Concavity in a coupling for hard-core bosons on a graph of six sites and twelve bonds

The bonds ⟨ij⟩ are 1–2, 1–3, 1–4, 1–5, 2–5, 2–6, 3–4, 3–5, 3–6, 4–5, 4–6, 5–6. N bosons, at most one to a site, have H = Σ [V nᵢnⱼ − t(bᵢ†bⱼ + bⱼ†bᵢ)]. Bound the lowest eigenvalue E(V) over the whole range given, and at its midpoint the ground-state mean O of dH/dV, which is Σ nᵢnⱼ.
  (a) N = 4; t = 1; −1 ≤ V ≤ 5
  (b) N = 4; t = 2 on 1–2, 1–5, 2–6, 5–6 and 1 elsewhere; −6 ≤ V ≤ −2
  (c) N = 4; t = 3 on 2–5 and 1 elsewhere; 0 ≤ V ≤ 4

Bounds are rounded outwards (lower ones down, upper ones up). Percentages come from the rounded numbers as printed.

(a) No off-diagonal element is positive, so by Perron–Frobenius some ground state is nonnegative and has every symmetry. Up to the site permutations (1 6) and (3 4), the amplitudes (with their weights) are ψ₁ on 111100 (2), ψ₂ on 111010 (4), ψ₃ on 111001 (2), ψ₄ on 110011 (1), ψ₅ on 101110 (2), ψ₆ on 101101 (1), ψ₇ on 101011 (2), ψ₈ on 011110 (1). The weight w counts the configurations that share an amplitude. H is symmetric for the squared norm Σ wψ², and ⟨H⟩ = Σ wψ(Hψ)/Σ wψ². On the amplitudes, H acts as
  (Hψ)₁ = 4Vψ₁ − 2ψ₂ − 2ψ₃ − ψ₅ − ψ₆ − ψ₈
  (Hψ)₂ = −ψ₁ + (−1 + 5V)ψ₂ − ψ₃ − ψ₄ − ψ₇ − ψ₈
  (Hψ)₃ = −2ψ₁ − 2ψ₂ + (−1 + 4V)ψ₃ − ψ₄ − ψ₇
  (Hψ)₄ = −4ψ₂ − 2ψ₃ + 5Vψ₄
  (Hψ)₅ = −ψ₁ + 6Vψ₅ − ψ₆ − 2ψ₇ − ψ₈
  (Hψ)₆ = −2ψ₁ − 2ψ₅ + 5Vψ₆ − 2ψ₇
  (Hψ)₇ = −2ψ₂ − ψ₃ − 2ψ₅ − ψ₆ + (−1 + 5V)ψ₇
  (Hψ)₈ = −2ψ₁ − 4ψ₂ − 2ψ₅ + 4Vψ₈

For any positive ψ, the lowest level is a weighted average of the entry-by-entry ratios Hψ/ψ, as the overlap of ψ with that nonnegative ground state shows. So the least ratio is a lower bound (Barta). Barta's bound at the two ends:
  at V = −1, ψ = (50, 50, 50, 48, 53, 52, 59, 56) gives Hψ = (−561, −563, −557, −540, −594, −584, −662, −630) and E ≥ −11.26
  at V = 5, ψ = (34, 15, 36, 14, 7, 11, 11, 32) gives Hψ = (528, 233, 561, 218, 111, 171, 173, 498) and E ≥ 264/17 ≥ 15.52
A minimum of linear functions is concave, so in between E lies above the chord through these bounds: E ≥ −6.797 + 4.463V, with its left end kept and its slope rounded down.

The trial state (13, 9, 14, 9, 5, 7, 8, 14) gives
  E ≤ [−1872 − 2412 − 2100 − 576 − 500 − 364 − 912 − 1008 + (1352 + 1620 + 1568 + 405 + 300 + 245 + 640 + 784)V]/(338 + 324 + 392 + 81 + 50 + 49 + 128 + 196) = (−9744 + 6914V)/1558,
so 2.129 ≤ E(2) ≤ 2.63. The midpoint's ground state is a trial state at both ends, so E(midpoint ± s) ≤ E(midpoint) ± sO. Thus (15.52 − 2.63)/3 ≤ O ≤ (2.63 + 11.26)/3, or 4.296 ≤ O ≤ 4.630. Numerically (uncertified) E(2) ≈ 2.617 and O ≈ 4.438, so the range is 7.5% of |O|.

(b) Now
  (Hψ)₁ = 4Vψ₁ − 2ψ₂ − 2ψ₃ − ψ₅ − 2ψ₆ − 2ψ₈
  (Hψ)₂ = −ψ₁ + (−1 + 5V)ψ₂ − 2ψ₃ − ψ₄ − 2ψ₇ − ψ₈
  (Hψ)₃ = −2ψ₁ − 4ψ₂ + (−1 + 4V)ψ₃ − ψ₄ − ψ₇
  (Hψ)₄ = −4ψ₂ − 2ψ₃ + 5Vψ₄
  (Hψ)₅ = −ψ₁ + 6Vψ₅ − 2ψ₆ − 2ψ₇ − 2ψ₈
  (Hψ)₆ = −4ψ₁ − 4ψ₅ + 5Vψ₆ − 2ψ₇
  (Hψ)₇ = −4ψ₂ − ψ₃ − 2ψ₅ − ψ₆ + (−1 + 5V)ψ₇
  (Hψ)₈ = −4ψ₁ − 4ψ₂ − 4ψ₅ + 4Vψ₈

Barta's bound at the two ends:
  at V = −6, ψ = (10, 10, 6, 6, 39, 25, 18, 16) gives Hψ = (−393, −390, −234, −232, −1532, −982, −707, −620) and E ≥ −393/10 = −39.3
  at V = −2, ψ = (38, 36, 31, 25, 53, 55, 46, 49) gives Hψ = (−699, −662, −570, −456, −974, −1006, −842, −900) and E ≥ −699/38 ≥ −18.40
The chord gives E ≥ −7.95 + 5.225V.

The trial state (6, 6, 4, 4, 14, 11, 9, 8) gives
  E ≤ [−864 − 1200 − 424 − 128 − 1736 − 1078 − 1368 − 832 + (288 + 720 + 128 + 80 + 2352 + 605 + 810 + 256)V]/(72 + 144 + 32 + 16 + 392 + 121 + 162 + 64) = (−7630 + 5239V)/1003,
so −28.850 ≤ E(−4) ≤ −28.5. The ends then give (−18.4 + 28.5)/2 ≤ O ≤ (−28.5 + 39.3)/2, or 5.050 ≤ O ≤ 5.400. Numerically E(−4) ≈ −28.506 and O ≈ 5.220, so the range is 6.7% of |O|.

(c) Now
  (Hψ)₁ = 4Vψ₁ − 2ψ₂ − 2ψ₃ − 3ψ₅ − ψ₆ − ψ₈
  (Hψ)₂ = −ψ₁ + (−1 + 5V)ψ₂ − ψ₃ − ψ₄ − ψ₇ − ψ₈
  (Hψ)₃ = −2ψ₁ − 2ψ₂ + (−1 + 4V)ψ₃ − ψ₄ − 3ψ₇
  (Hψ)₄ = −4ψ₂ − 2ψ₃ + 5Vψ₄
  (Hψ)₅ = −3ψ₁ + 6Vψ₅ − ψ₆ − 2ψ₇ − ψ₈
  (Hψ)₆ = −2ψ₁ − 2ψ₅ + 5Vψ₆ − 2ψ₇
  (Hψ)₇ = −2ψ₂ − 3ψ₃ − 2ψ₅ − ψ₆ + (−1 + 5V)ψ₇
  (Hψ)₈ = −2ψ₁ − 4ψ₂ − 2ψ₅ + 4Vψ₈

Barta's bound at the two ends:
  at V = 0, ψ = (38, 26, 41, 24, 33, 29, 40, 32) gives Hψ = (−294, −201, −313, −186, −255, −222, −310, −246) and E ≥ −31/4 = −7.75
  at V = 4, ψ = (47, 22, 53, 20, 19, 20, 30, 39) gives Hψ = (486, 229, 547, 206, 196, 208, 309, 404) and E ≥ 103/10 = 10.3
The chord gives E ≥ −7.75 + 4.5125V.

The trial state (7, 4, 8, 4, 4, 4, 6, 6) gives
  E ≤ [−644 − 560 − 832 − 128 − 344 − 136 − 600 − 228 + (392 + 320 + 512 + 80 + 192 + 80 + 360 + 144)V]/(98 + 64 + 128 + 16 + 32 + 16 + 72 + 36) = (−3472 + 2080V)/462,
so 1.275 ≤ E(2) ≤ 1.49. The ends then give (10.3 − 1.49)/2 ≤ O ≤ (1.49 + 7.75)/2, or 4.405 ≤ O ≤ 4.620. Numerically E(2) ≈ 1.486 and O ≈ 4.505, so the range is 4.8% of |O|.